Bounds on the magnetization curve of the spin-1 Heisenberg antiferromagnet on a 3/8-depleted body-centred cubic lattice, J = (1, 1/4)

Spins 1 sit on an infinite body-centred cubic lattice with 3/8 of its sites removed. Its 3D cell has five sites (A1, A2, B, C1, C2), and B(0,0,−1) is B shifted by (0,0,−1) cells. Each cell's twelve bonds form two symmetry classes:
class 1, J₁ = 1: A1–B, A1–B(0,0,−1), A2–B, A2–B(0,−1,0) (making sheets)
class 2, J₂ = 1/4: A1–C1, A1–C1(−1,0,0), A1–C2, A1–C2(1,0,0), A2–C1, A2–C1(−1,0,0), A2–C2(0,−1,1), A2–C2(1,−1,1) (making sheets)
H = Σ J Sᵢ·Sⱼ − h Σ Sᶻᵢ counts each bond once, with ħ = 1. Bound the ground-state energy per site e at every h ≥ 0, and the field h* at which all spins become polarized.

Decimal bounds and ranges are rounded outwards (lower ends down, upper ends up). Gaps come from the rounded bounds.

Let c₁, c₂ be the mean of ⟨S·S⟩ over each class, and m that of ⟨Sᶻ⟩, which by site letter is m = (2/5)m(A) + (1/5)m(B) + (2/5)m(C). Then e = (4/5)c₁ + (2/5)c₂ − hm. A piece with total spin T has Tᶻ ≤ T, so any rising line under its levels, plotted against T, is an operator inequality in Tᶻ. Averaged over the piece's symmetry copies, it holds for these means in any state. S₁, S₂, … are a piece's spins as listed, and a sum of spins shares its letter with its quantum number.

The bond A1–B has levels −2, −1, 1 at T = 0, 1, 2, so c₁ ≥ max[−2, m(A) + m(B) − 2, 2m(A) + 2m(B) − 3].
The bond A1–C1 likewise gives c₂ ≥ max[−2, m(A) + m(C) − 2, 2m(A) + 2m(C) − 3].
(a) On the four-arm star {B, A1, A2, A1(0,0,1), A2(0,1,0)}, K = S₂+S₃+S₄+S₅ and T = S₁+K give S₁·K = (1/2)T(T+1) − (1/2)K(K+1) − 1. Its lowest level for each T is −2, −3, −4, −5, −1, 4 at T = 0, 1, 2, 3, 4, 5, and Tᶻ averages to 4m(A) + m(B). So
  4c₁ ≥ max[−5, 16m(A) + 4m(B) − 17, 20m(A) + 5m(B) − 21].
(b) The four-arm star {A1, C1, C2, C1(−1,0,0), C2(1,0,0)} has the levels of (a), and Tᶻ averages to m(A) + 4m(C). So
  4c₂ ≥ max[−5, 4m(A) + 16m(C) − 17, 5m(A) + 20m(C) − 21].
(c) On the complete bipartite graph of 2 + 3 sites {A1, A2, B, C1, C1(−1,0,0)}, K = S₁+S₂, L = S₃+S₄+S₅ and T = K+L give K·L = (1/2)T(T+1) − (1/2)L(L+1) − (1/2)K(K+1). Its lowest level for each T is −6, −8, −6, −3, 1, 6 at T = 0, 1, 2, 3, 4, 5, and Tᶻ averages to 2m(A) + m(B) + 2m(C). So
  2c₁ + 4c₂ ≥ max[−8, 4m(A) + 2m(B) + 4m(C) − 10, 6m(A) + 3m(B) + 6m(C) − 12, 8m(A) + 4m(B) + 8m(C) − 15, 10m(A) + 5m(B) + 10m(C) − 19].

Minimizing e under these, with c₁ ≤ 1, c₂ ≤ 1, |m(A)| ≤ 1, |m(B)| ≤ 1 and |m(C)| ≤ 1, gives a broken line:
h | optimal c₁, c₂ | optimal m(A), m(B), m(C) | e ≥
0 to 1 | −5/4, −5/4 | 0, −1/4, 3/4 | −3/2 − (1/4)h
1 to 3/2 | −5/4, −7/8 | 7/24, −1/8, 37/48 | −27/20 − (2/5)h
3/2 to 2 | −5/4, −1/8 | 11/20, 1/8, 71/80 | −21/20 − (3/5)h
2 to 10/3 | −5/4, 1/16 | 5/8, 1/8, 29/32 | −39/40 − (51/80)h
10/3 to 4 | −5/4, 3/8 | 3/4, 0, 15/16 | −17/20 − (27/40)h
4 to 5 | −1, 3/8 | 3/4, 1/4, 15/16 | −13/20 − (29/40)h
5 to 53/8 | −1, 11/16 | 3/4, 1/4, 1 | −21/40 − (3/4)h
53/8 to 85/12 | −1/4, 27/32 | 7/8, 1/2, 1 | 11/80 − (17/20)h
above 85/12 | 1, 1 | 1, 1, 1 | 6/5 − h
As e is concave in h, and its slope is at least −1, only the corners need proof, each by a positive combination of the inequalities. For example:
  h = 0: e = (4/5)c₁ + (2/5)c₂ ≥ −1 − 1/2 = −3/2
  h = 10/3: e = (2/3)(c₁ − m(A) − m(B)) + (2/9)(c₂ − 2m(A) − 2m(C)) + (2/15)c₁ + (2/45)(4c₂ − 5m(A) − 20m(C)) ≥ −4/3 − 2/3 − 1/6 − 14/15 = −31/10
  h = 85/12: e = (5/6)(−m(C)) + (5/9)(c₁ − 2m(A) − 2m(B)) + (11/180)(4c₁ − 20m(A) − 5m(B)) + (1/10)(4c₂ − 5m(A) − 20m(C)) ≥ −5/6 − 5/3 − 77/60 − 21/10 = −353/60

Trial states give upper bounds. In the cone state the spins have azimuth 0° at A1, 0° at A2, 180° at B, 180° at C1, 180° at C2 in every cell, and one polar angle θ. So e ≤ −(6/5) sin²θ + (6/5) cos²θ − h cos θ, which is least at cos θ = (5/24)h, up to 1.
State 1 has A1 and A2 down and the rest up: c₁ = −1, c₂ = −1 and m = 1/5, so e ≤ −6/5 − (1/5)h.
State 2 has B down and the rest up: c₁ = −1, c₂ = 1 and m = 3/5, so e ≤ −2/5 − (3/5)h.
State 3 has all spins up: c₁ = 1, c₂ = 1 and m = 1, so e ≤ 6/5 − h.

The pieces are added one at a time below. Gaps are relative to 1.200, the size of the trial energy at h = 0. The last column is what the inequalities allow once e is at most the trial energy, before that is rounded.
h | e ≥ from bonds | with (a) | with (b) | with (c) | e ≤ | gap | m over its saturated value
0 | −2.400 | −1.800 | −1.500 | −1.500 | −1.200 (state 1) | 25% | ≤ 0.50
2 | −2.800 | −2.500 | −2.400 | −2.250 | −1.616 (cone) | 53% | 0.05 to 0.84
4 | −3.600 | −3.600 | −3.550 | −3.550 | −2.866 (cone) | 57% | 0.37 to 0.98
6 | −5.200 | −5.100 | −5.025 | −5.025 | −4.800 (state 3) | 19% | 0.63 to 1.00

Above h = 85/12 the lower bound equals the polarized state's energy, so h* ≤ 85/12. The cone is lower than that state up to h = 24/5. Small tilts εu, with u = −5, −5, 8, 1, 1 on A1, A2, B, C1, C2, do better. As Σ(uᵢ − uⱼ)² is 676 and 288 by class, they change a cell's energy by ε²/2 times hΣSᵢuᵢ² − ΣJSᵢSⱼ(uᵢ − uⱼ)² = 116h − 748, which is negative for h < 187/29. So 6.448 ≤ h* ≤ 7.084.